Consistent marginals for the spin-½ Heisenberg branched chain with a field along z

Each cell n ∈ ℤ has spins aₙ, bₙ and cₙ of length ½ (ħ = 1), and

H = Σₙ [aₙ·cₙ + cₙ·aₙ₊₁ + 0.75 aₙ·bₙ − aᶻₙ − bᶻₙ − cᶻₙ].

Bound the ground-state energy per cell, e, by requiring a cluster's density matrix to look translation invariant.

Gaps and percentages come from the printed, rounded numbers, unless stated otherwise.

On the consecutive sites a₁, b₁, c₁, a₂, b₂, c₂ (written a₁…c₂), sharing each term equally among its copies gives

K = (1/2) (a₁·c₁ + a₂·c₂) + c₁·a₂ + (3/8) (a₁·b₁ + a₂·b₂) − (1/2) (aᶻ₁ + aᶻ₂ + bᶻ₁ + bᶻ₂ + cᶻ₁ + cᶻ₂),

whose translates add up to H. The lowest sectors of K begin at −1.206 for total Sᶻ = 0 (20 states), −1.706 for 1 (15) and −1.740 for 2 (6). So e ≥ −1.740 (bounds are verified and rounded outwards). Averaged over translations, the true state has the same reduced density matrix (marginal) on a₁b₁c₁ and a₂b₂c₂, and minimizing ⟨K⟩ under that condition raises the bound to −1.628. To see what matters, each row below requires one more operator to have the same mean on all its copies in the cluster. Each was picked for its gain and simplicity, from up to 13 tried at that step.

operator | copies' means in the previous optimal density matrix | e ≥ | part of the full gain so far | lost if only this row is dropped (from unrounded values)
bᶻₙcᶻₙ | 0.06, 0.23 | −1.662 | 70% | under 0.1%
bˣₙcˣₙ + bʸₙcʸₙ | 0.068, 0.117 | −1.656 | 75% | 7%
aˣₙbᶻₙcˣₙ + aʸₙbᶻₙcʸₙ | −0.113, −0.158 | −1.646 | 84% | 9%
cᶻₙ | 0.261, 0.335 | −1.638 | 91% | 12%
aˣₙbˣₙ + aʸₙbʸₙ | −0.254, −0.186 | −1.631 | 97% | 6%
aₙ·bₙ | −0.240, −0.296 | −1.628 | 100% | 2%

The multipliers of these conditions add terms that cancel between translates. Rounded, they give the certificate

K′ = 0.5 a₁·c₁ + 0.5 a₂·c₂ + c₁·a₂ + 0.46 a₁·b₁ + 0.29 a₂·b₂ − 0.5 aᶻ₁ − 0.5 aᶻ₂ − 0.5 bᶻ₁ − 0.5 bᶻ₂ − 0.92 cᶻ₁ − 0.08 cᶻ₂ − 0.04 bᶻ₁cᶻ₁ + 0.04 bᶻ₂cᶻ₂ − 0.4 (bˣ₁cˣ₁ + bʸ₁cʸ₁) + 0.4 (bˣ₂cˣ₂ + bʸ₂cʸ₂) + 0.56 (aˣ₁bᶻ₁cˣ₁ + aʸ₁bᶻ₁cʸ₁) − 0.56 (aˣ₂bᶻ₂cˣ₂ + aʸ₂bᶻ₂cʸ₂) − 0.4 (aˣ₁bˣ₁ + aʸ₁bʸ₁) + 0.4 (aˣ₂bˣ₂ + aʸ₂bʸ₂).

On ↑↑↑↑↑↓, ↑↑↑↑↓↑, ↑↑↑↓↑↑, ↑↑↓↑↑↑, ↑↓↑↑↑↑, ↓↑↑↑↑↑ the matrix is [[−1.0025, 0.2, 0.11, 0, 0, 0], [0.2, −0.4775, 0.345, 0, 0, 0], [0.11, 0.345, −1.2075, 0.5, 0, 0], [0, 0, 0.5, −0.6225, −0.2, 0.39], [0, 0, 0, −0.2, −0.5225, 0.03], [0, 0, 0, 0.39, 0.03, −0.7925]]. The lowest sectors of K′ begin at −1.477 for total Sᶻ = 0, −1.630 for 1 and −1.6323 for 2. So e ≥ −1.633. The last row's −1.628 uses the multipliers before rounding, in a separate certificate.

Matrix-product states of bond dimension χ give e ≤ −1.574 (χ = 2), −1.5872 (χ = 4) and −1.5876 (χ = 8 to 32). The best product state found has −1.2430, so the correlation energy is about 0.3446. The table's three lower bounds impose no condition, equal means for the terms of H, and equal marginals. The gap from the third to −1.5876 is given relative to the correlation energy.

best cluster tried of each length | states | no condition | terms of H | marginals | gap | time
a₁…a₂ | 16 | −1.697 | −1.657 | −1.657 | 20% | 0.02 s
c₁…a₃ | 32 | −1.889 | −1.637 | −1.635 | 14% | 0.03 s
a₁…c₂ | 64 | −1.740 | −1.636 | −1.628 | 12% | 0.05 s
a₁…a₃ | 128 | −1.669 | −1.604 | −1.602 | 4.2% | 0.09 s
c₁…a₄ | 256 | −1.788 | −1.601 | −1.5960 | 2.4% | 0.2 s
a₁…c₃ | 512 | −1.685 | −1.600 | −1.5946 | 2.0% | 0.6 s
a₁…a₄ | 1024 | −1.661 | −1.5937 | −1.5899 | 0.67% | 5 s

Hence −1.5899 ≤ e ≤ −1.5876. The lower bound comes from the marginals on a₁…a₄, by a separate certificate that is not printed. On a₁…a₄, operators outside H close 62% of the gap left at −1.5937.

uncertified mean (a selection) | optimum on 6 spins | on 10 | trial state
aₙ·cₙ | −0.435 | −0.392 | −0.389
cₙ·aₙ₊₁ | −0.435 | −0.393 | −0.389
aₙ·bₙ | −0.345 | −0.405 | −0.413
aᶻₙ | −0.205 | −0.253 | −0.263
bᶻₙ | 0.435 | 0.419 | 0.418
cᶻₙ | 0.271 | 0.335 | 0.345
bᶻₙcᶻₙ | 0.112 | 0.140 | 0.144
bˣₙcˣₙ + bʸₙcʸₙ | 0.094 | 0.080 | 0.078

The optimum has entropy under 0.01 bits on a₁…c₂ but 0.95 on a₁b₁c₁, a drop that no translation-invariant state can have. On a₁…a₄ the drop is 0.28 bits.

With coefficient g on O = aᶻₙ + bᶻₙ + cᶻₙ, equal marginals within a₁…c₃ and freshly optimized trial states with χ ≤ 16 give:

g | e ≥ | e ≤ | product state | gap | ⟨O⟩ at the optimum | in the trial state
−0.25 | −1.2196 | −1.2126 | −0.8125 | 1.7% | 0.500 | 0.500
−0.5 | −1.3446 | −1.3376 | −0.9375 | 1.7% | 0.500 | 0.500
−1 | −1.5946 | −1.5876 | −1.2430 | 2.0% | 0.500 | 0.500
−1.5 | −1.945 | −1.913 | −1.713 | 16% | 0.833 | 0.808
−2 | −2.398 | −2.382 | −2.329 | 30% | 1.098 | 1.088